Ground-state positivity for seven Pauli strings on two qubits

Each site has a spin ½ with Pauli matrices X, Y, Z, and a string is a product of these. Without a trial state, bound ⟨O⟩ from below in every ground state, for
  H = Z₁ + X₂ + X₁X₂ − Y₁X₂ + Y₁Z₂ − Z₁Y₂ − Y₁Y₂
    O = −Z₁

Lower bounds are rounded down. Percentages come from the rounded numbers as printed.

No operator A can lower a ground state's energy E₀, so ⟨A†[H, A]⟩ = ⟨A†(H − E₀)A⟩ ≥ 0. Write Re for the Hermitian part. Squares have nonnegative means in any state. A commutator with H has mean 0 in any eigenstate. Take
  A₁ = 3X₁X₂ − iY₁X₂ − iZ₁
    [H, A₁] = (−2 + 6i)Y₁X₂ − 4X₁X₂ + (2 + 6i)Z₁ + 2Y₂ + 2X₁Z₂ + 2Z₂ − 2X₁Y₂
    Re(A₁†[H, A₁]) = −24 − 22Z₁ − 4X₁X₂ + 22Y₁X₂ − 4Y₁Z₂ + 4Y₁Y₂
  A₂ = 3 + Z₁ − Y₁X₂ + 2Y₁Z₂ − 2Y₁Y₂
    A₂² = 19 + 6Z₁ − 6Y₁X₂ + 12Y₁Z₂ − 12Y₁Y₂
  i[H, X₁X₂]/2 = −Y₁X₂ − Z₁, whose mean is 0
Let W = 3Re(A₁†[H, A₁]) + A₂² + 60(i[H, X₁X₂]/2), and compare it with O term by term:
operator | coefficient in W | in 120·O
Z₁ | 3·(−22) + 6 + 60·(−1) = −120 | −120
X₁X₂ | 3·(−4) = −12 | 0
Y₁X₂ | 3·22 − 6 + 60·(−1) = 0 | 0
Y₁Z₂ | 3·(−4) + 12 = 0 | 0
Y₁Y₂ | 3·4 − 12 = 0 | 0
1 | 3·(−24) + 19 = −53 | 0
So 120·O = W + 53 + 12X₁X₂. As ⟨W⟩ ≥ 0 and no string's mean exceeds 1 in size, ⟨O⟩ ≥ (53 − 12)/120 = 41/120 ≥ 0.3416.

Numerically (uncertified) the mean is 0.407, of which the bound proves 84%.